Testing the harmonic approximation for a quadratic-plus-octic potential on the line

(a) A particle on the line has H = −d²/dx² + V with V = x⁸ + 4x² (ħ²/2m = 1). E₀ is its lowest energy. Let C be the estimate of E₀ from the harmonic approximation at the minimum of V. Prove or refute the claim E₀ ≥ C.
(b) E₀ is its lowest energy among odd states. The rest is as in (a).

Bounds are rounded outwards (lower ones down, upper ones up). Gaps and percentages come from the rounded numbers as printed.

(a) The ground state has no node, so work among even states. By symmetry all formulas are written for x > 0.

V is least at x = 0, where V ≈ 4x², a 1-dimensional oscillator. So C = 2.

For real W(x), integrating ‖ψ′ + Wψ‖² by parts gives H = A†A + U, with A = d/dx + W and U = V + W′ − W² (W(0) = 0 leaves no boundary term). As A†A ≥ 0, E₀ ≥ inf U, and a number lies under U if the difference can be written with no negative term. With W = ax, U = x⁸ + (4 − a²)x² + a, and inf U is largest near a = 2.02. For W = 101x/50,
  W′ = 101/50 and W² = 10201x²/2500
  U = x⁸ − 201x²/2500 + 101/50
  U − 1001/500 = x⁸ − 201x²/2500 + 9/500 = (x² − 3/10)²(x⁴ + 3x²/5 + 239/1375) + (529/5500)(x² − 18/115)² ≥ 0
so E₀ ≥ 1001/500 = 2.002. That exceeds C, so the claim is true here.

Upper bound. The mean energy of any trial state is at least E₀. The state ψ = e^(−ax²/2) has ⟨xⁿ⁺²⟩/⟨xⁿ⟩ = (n + 1)/(2a), and kinetic energy a/2. So ⟨H⟩ = a/2 + 105/(16a⁴) + 2/a, which has a minimum near a = 2.63, and a = 5/2 gives E₀ ≤ 5/4 + 21/125 + 4/5 = 1109/500 = 2.218.

A more flexible state does better. Take ψ = (1 + x²)φ with φ = e^(−15x²/8), so that ψ′/φ = −15x³/4 − 7x/4. Averaging over the normalized φ², ⟨xⁿ⁺²⟩/⟨xⁿ⟩ = 2(n + 1)/15, so ⟨x²⟩ = 2/15, ⟨x⁴⟩ = 4/75, ⟨x⁶⟩ = 8/225, ⟨x⁸⟩ = 112/3375, ⟨x¹⁰⟩ = 224/5625 and ⟨x¹²⟩ = 4928/84375. Then
  norm = ⟨x⁴ + 2x² + 1⟩ = 4/75 + 4/15 + 1 = 33/25
  kinetic = ⟨225x⁶/16 + 105x⁴/8 + 49x²/16⟩ = 1/2 + 7/10 + 49/120 = 193/120
  potential = ⟨x¹² + 2x¹⁰ + x⁸ + 4x⁶ + 8x⁴ + 4x²⟩ = 4928/84375 + 448/5625 + 112/3375 + 32/225 + 32/75 + 8/15 = 35816/28125
and E₀ ≤ (193/120 + 35816/28125)/(33/25) < 2.1832.

So 2.0020 ≤ E₀ ≤ 2.1832, a gap of 8.3% of the zero-point energy. Numerically (uncertified) E₀ ≈ 2.17163. On the same scale the lower bound misses it by 7.8%, and the upper bounds 2.2180 and 2.1832 by 2.1% and 0.53%. C = 2 lies below the numerical E₀ by 7.9% of that scale.

(b) Writing ψ = xf(|x|) makes f a radial function in 3 dimensions, with ∇²f = f″ + 2f′/x and weight x². Below, x stands for |x|.

V is least at x = 0, where V ≈ 4x², a 3-dimensional oscillator. So C = 3·2 = 6.

For real W(x), integrating ‖f′ + Wf‖² by parts gives H = A†A + U, with A = d/dx + W and U = V + div W − W², where div W = W′ + 2W/x (it is enough to treat f that vanish near x = 0). With W = ax, U = x⁸ + (4 − a²)x² + 3a, and inf U is largest near a = 2.27. For W = 7x/3,
  div W = 7 and W² = 49x²/9
  U = x⁸ − 13x²/9 + 7
  U − 249/40 = x⁸ − 13x²/9 + 31/40 = (x⁴ − 1/2)² + (x² − 13/18)² + 11/3240 ≥ 0
so E₀ ≥ 249/40 = 6.225. That exceeds C, so the claim is true here.

Upper bound. The state f = e^(−ax²/2) has ⟨xⁿ⁺²⟩/⟨xⁿ⟩ = (n + 3)/(2a), and kinetic energy 3a/2. So ⟨H⟩ = 3a/2 + 945/(16a⁴) + 6/a, which has a minimum near a = 3.07, and a = 3 gives E₀ ≤ 9/2 + 35/48 + 2 = 347/48 < 7.230.

A more flexible state does better. Take f = (1 + 3x²/2)φ with φ = e^(−9x²/4), so that f′/φ = −27x³/4 − 3x/2. Averaging over the normalized φ², ⟨xⁿ⁺²⟩/⟨xⁿ⟩ = (n + 3)/9, so ⟨x²⟩ = 1/3, ⟨x⁴⟩ = 5/27, ⟨x⁶⟩ = 35/243, ⟨x⁸⟩ = 35/243, ⟨x¹⁰⟩ = 385/2187 and ⟨x¹²⟩ = 5005/19683. Then
  norm = ⟨9x⁴/4 + 3x² + 1⟩ = 5/12 + 1 + 1 = 29/12
  kinetic = ⟨729x⁶/16 + 81x⁴/4 + 9x²/4⟩ = 105/16 + 15/4 + 3/4 = 177/16
  potential = ⟨9x¹²/4 + 3x¹⁰ + x⁸ + 9x⁶ + 12x⁴ + 4x²⟩ = 5005/8748 + 385/729 + 35/243 + 35/27 + 20/9 + 4/3 = 53329/8748
and E₀ ≤ (177/16 + 53329/8748)/(29/12) < 7.101.

So 6.225 ≤ E₀ ≤ 7.101, a gap of 12% of the height above the bottom of the well. Numerically (uncertified) E₀ ≈ 7.0510. On the same scale the lower bound misses it by 12%, and the upper bounds 7.230 and 7.101 by 2.5% and 0.71%. C = 6 lies below the numerical E₀ by 15% of that scale.